The Neumann gap of a polyomino of 21 squares

· · A B · · ·
· · C D E F G
H I J K L M N
· · O P Q · ·
R S T U · · ·

With ∂ψ/∂n = 0 on the boundary of these 21 unit squares, the continuum −∇² has λ₁ = 0. Bound λ₂. Where is its eigenfunction steepest?

Bounds are rounded outwards (lower ones down, upper ones up). Widths come from the printed bounds.

Let m be the mean of ψ on a square. Over adjacent pairs, Σ(m − m′)² ≤ ∫|∇ψ|², and the variance within the squares is at most ∫|∇ψ|²/π². Adding the variances between and within them gives 1/λ₂ ≤ 1/a + 1/π², where a is the gap of the squares' graph Laplacian.

Dropping AC, CJ, EL, FM, GN, JO, LQ and TU leaves a tree. Join every pair of squares by its path. By Cauchy–Schwarz, 21/a is at most the largest total length of the paths through one link.

link | smaller side | sizes | each side's summed distances to it | total length
KP | OPQRSTU | 7, 14 | 12, 29 | 7×14 + 14×12 + 7×29 = 469
DK | ABCDEFG | 7, 14 | 10, 31 | 7×14 + 14×10 + 7×31 = 455
OP | ORST | 4, 17 | 6, 45 | 4×17 + 17×6 + 4×45 = 350
OT | RST | 3, 18 | 3, 62 | 3×18 + 18×3 + 3×62 = 294
DE | EFG | 3, 18 | 3, 49 | 3×18 + 18×3 + 3×49 = 255
JK | HIJ | 3, 18 | 3, 42 | 3×18 + 18×3 + 3×42 = 234
KL | LMN | 3, 18 | 3, 42 | 3×18 + 18×3 + 3×42 = 234
ST | RS | 2, 19 | 1, 80 | 2×19 + 19×1 + 2×80 = 217
EF | FG | 2, 19 | 1, 67 | 2×19 + 19×1 + 2×67 = 191
IJ | HI | 2, 19 | 1, 60 | 2×19 + 19×1 + 2×60 = 177
LM | MN | 2, 19 | 1, 60 | 2×19 + 19×1 + 2×60 = 177
BD | AB | 2, 19 | 1, 52 | 2×19 + 19×1 + 2×52 = 161
RS | R | 1, 20 | 0, 99 | 20 + 99 = 119
FG | G | 1, 20 | 0, 86 | 20 + 86 = 106
HI | H | 1, 20 | 0, 79 | 20 + 79 = 99
MN | N | 1, 20 | 0, 79 | 20 + 79 = 99
AB | A | 1, 20 | 0, 71 | 20 + 71 = 91
CD | C | 1, 20 | 0, 54 | 20 + 54 = 74
PQ | Q | 1, 20 | 0, 54 | 20 + 54 = 74
PU | U | 1, 20 | 0, 54 | 20 + 54 = 74

So a ≥ 3/67 and λ₂ ≥ 0.0445. The full Laplacian has the diagonal (2, 2, 3, 4, 3, 3, 2, 1, 2, 4, 4, 4, 3, 2, 3, 4, 2, 1, 2, 3, 2). With 0.182 taken off it, the pivots are 1.82, 1.27, 2.03, 2.02, 2.32, 2.39, 1.40, 0.818, 0.596, 1.33, 1.63, 1.94, 1.19, −0.802, 2.72, 3.81, 1.97, 0.818, 0.596, 0.719, 0.0093. Only N's is negative, so a > 0.182 and λ₂ ≥ 0.178. From above, try a bilinear ψ with these corner values:

  ·   ·  −4  −4  −4   ·   ·   ·
  ·   ·  −3  −3  −5  −9 −12 −14
  4   4   1  −1  −4  −8 −12 −14
  4   4   4   3  −1  −6 −12 −14
 23  21  12   7   3  −1   ·   ·
 23  20  15   9   7   ·   ·   ·

Summed from A to U, ∫|∇ψ|² = (6 + 10 + 64 + 52 + 102 + 76 + 24 + 0 + 36 + 88 + 148 + 160 + 160 + 24 + 286 + 192 + 244 + 40 + 316 + 220 + 112)/6 = 1180/3, ∫ψ² = (444 + 580 + 112 + 406 + 1572 + 3820 + 6096 + 576 + 396 + 154 + 94 + 892 + 3328 + 6096 + 1660 + 420 + 178 + 17050 + 10558 + 4270 + 1576)/36 = 30139/18 and ∫ψ = 13/4. Without its mean, ψ gives λ₂ ≤ 0.235. On triangles of diameter h, Crouzeix–Raviart elements with Liu's correction, and conforming linear ones, give these lower and upper bounds:

h | edges | lower | upper | width/upper | time
1 | 140 | 0.196 | 0.234 | 16% | 10 ms
1/2 | 532 | 0.205 | 0.221 | 7.2% | 30 ms
1/4 | 2072 | 0.2097 | 0.2154 | 2.6% | 70 ms
1/8 | 8176 | 0.2113 | 0.2136 | 1.1% | 0.5 s (also bounding λ₃ to λ₆)

As the last mesh also gives λ₃ ≥ 0.302, the level is simple. An accurate trial state spends these percentages of its kinetic energy in each square, uncertified:

 ·  · <1 <1  ·  ·  ·
 ·  ·  2  2  4  3  1
<1  1  5  6  8  6  1
 ·  · 12 10  7  ·  ·
 2 13 12  5  ·  ·  ·

O, S and T take 37% of it, on 14% of the area.